The valence population of Si′ in HSiSi⁻ from density matrices under an energy cap

HSiSi⁻ is linear, in the order H–Si–Si′ along z. It has Si–H = 1.52 Å and Si–Si′ = 2.08 Å. Ĥ is the Coulomb Hamiltonian of 10 electrons (20 more are frozen) in 9 orbitals: 7σ² 8σ² 9σ² 3π⁴ of Hartree–Fock (RHF) in aug-cc-pVDZ, and the 4 virtual combinations closest to the STO-3G space. Its rounded integrals define a finite-basis problem, not the continuum one. Energies are in mEh, with totals counted from E(RHF) = −578.363 Eh. The Fock levels are 7σ −509 (54% on Si), 8σ −376 (35% on H), 9σ −165 (68% on Si′), 3π −76 (56% on Si), 4π 389 (56% on Si′), 10σ 427 (38% on Si′) and 11σ 849 (55% on Si). Percentages are uncertified weights of orbitals on atoms and, below, of vectors in excitations i → a of the RHF determinant (only the largest are listed).

ψ is the lowest of 1436 ¹A₁ states (in C₂v), and A is the valence population of Si′, the number of electrons in its atomic orbitals. Operators are projected on these states. Atomic orbitals are the valence STO-3G functions, projected on the active orbitals and Löwdin-orthogonalized. Enclose ⟨A⟩ in ψ by semidefinite programs over the 570 elements of the one- and two-electron density matrices, given the electron number N, the spin S and an upper bound U on the energy. Bounds are rounded outwards. Widths are taken from the printed bounds; other table entries, intermediate steps and diagnostics use unrounded values.

The one-electron matrix of A has the rounded eigenvalues 0 (×5), 1 (×4). Filling the unrounded ones from either end with 5 pairs gives A₋ = 0 ≤ A ≤ A₊ = 8. Shell by shell, RHF gives 2×0.3183 (7σ) + 2×0.3324 (8σ) + 2×0.6818 (9σ) + 4×0.4371 (3π) ≈ 4.413. Every state has ⟨O†O⟩ ≥ 0 for O ~ aa (D), a†a† (Q) and a†a (G), and ⟨O†O + OO†⟩ ≥ 0 for aaa (T1) and a†aa (T2). For O ~ a†a that keep its spin and spatial symmetry, the eigenstate ψ also obeys 12 Brillouin equations ⟨[Ĥ, O]⟩ = 0 (B) and, being the lowest, stability, ⟨[O†, [Ĥ, O]]⟩ ≥ 0 (St). So ⟨A⟩ lies between the extremes of A over all density matrices that pass these tests and have ⟨Ĥ⟩ ≤ U; no gap is needed. With U = −78.58, from full CI, verified dual solutions give these intervals, whose widths are in units of 0.0297, the distance from RHF's 4.4133 to the uncertified true 4.4430:
conditions | largest block | seconds | energy ≥ | ⟨A⟩ | width
D and occupations ≤ 2 | 21 | 0.91 | −3444 | [1.02, 7.83] | 230
DQ | 21 | 1.2 | −612 | [3.14, 5.74] | 88
DQG | 33 | 2.9 | −93 | [4.14, 4.75] | 21
DQG + B | 33 | 2.8 | −93 | [4.38, 4.51] | 4.4
DQG + T1 + T2 | 245 | 110 | −79.15 | [4.38, 4.51] | 4.4
DQG + T1 + T2 + B | 245 | 99 | −79.15 | [4.433, 4.454] | 0.71

B removes 79% of the DQG width. It cannot raise the energy bound, since the relaxed set is closed under orbital rotations. T1 and T2 take the distance from that bound to U from 14.42 to 0.57, for which a square-root law predicts a width of 0.61×√(0.57/14.42) ≈ 0.12; it is 0.13. Keeping occupations between 0 and 2, DQG + B gives [4.37, 4.52] without D, [4.33, 4.55] without Q and [3.46, 5.22] without G.

On states of this N and S, with the squares O†O sorted by O's spin, the DQG certificates read, with rounded multipliers, A − 4.14 ⪰ 0.0107(U − Ĥ) + squares, whose mean in ψ includes 69% from singlet G, 12% from triplet G and 9.7% from singlet Q; and 4.75 − A ⪰ 0.0107(U − Ĥ) + squares, whose mean in ψ includes 68% from singlet G, 13% from triplet G and 9.8% from singlet Q. DQG's extreme one-electron density matrices (uncertified) differ most in:
element | of A | at the minimum | in ψ | at the maximum
3π–4π | 0.496 | −0.109 | 0.009 | 0.135
7σ–11σ | 0.237 | −0.028 | 0.006 | 0.036
9σ–10σ | 0.28 | −0.071 | −0.027 | −0.013
8σ–10σ | 0.102 | 0.010 | 0.025 | 0.060
The minimum has |⟨[Ĥ, O]⟩| = 170 for the rotation of 3π into 4π, and a violated doublet T2 condition, led by a†(3π) a(3π) a(4π). The maximum has |⟨[Ĥ, O]⟩| = 180 for the rotation of 3π into 4π, and a violated doublet T2 condition, led by a†(3π) a(3π) a(4π).

Looser caps give these intervals, beside the extremes over genuine states under the same cap:
cap U | all ¹A₁ states (uncertified) | DQG | DQG + B | DQG + B + St
none | – | [A₋, A₊] | [0.33, 7.84] | [2.91, 5.93]
0 (RHF) | [3.73, 5.15] | [3.68, 5.22] | [4.23, 4.66] | [4.23, 4.66]
−72.6 (CISD) | [4.25, 4.64] | [4.08, 4.81] | [4.36, 4.53] | [4.36, 4.53]
−78.58 (full CI) | [4.435, 4.451] | [4.14, 4.75] | [4.38, 4.51] | [4.38, 4.51]

Under the RHF and CISD caps, DQG + B gives a narrower interval than perfect knowledge of which density matrices belong to states would. With no cap, B and St leave 38% of DQG's interval, and B alone 94%. The RHF value, 4.4133, is first excluded by DQG + T1 + T2 + B, and that proves that correlation in this space raises ⟨A⟩ by 0.019 to 0.041. The net charge on Si′, 4 − ⟨A⟩, lies in [−0.454, −0.433].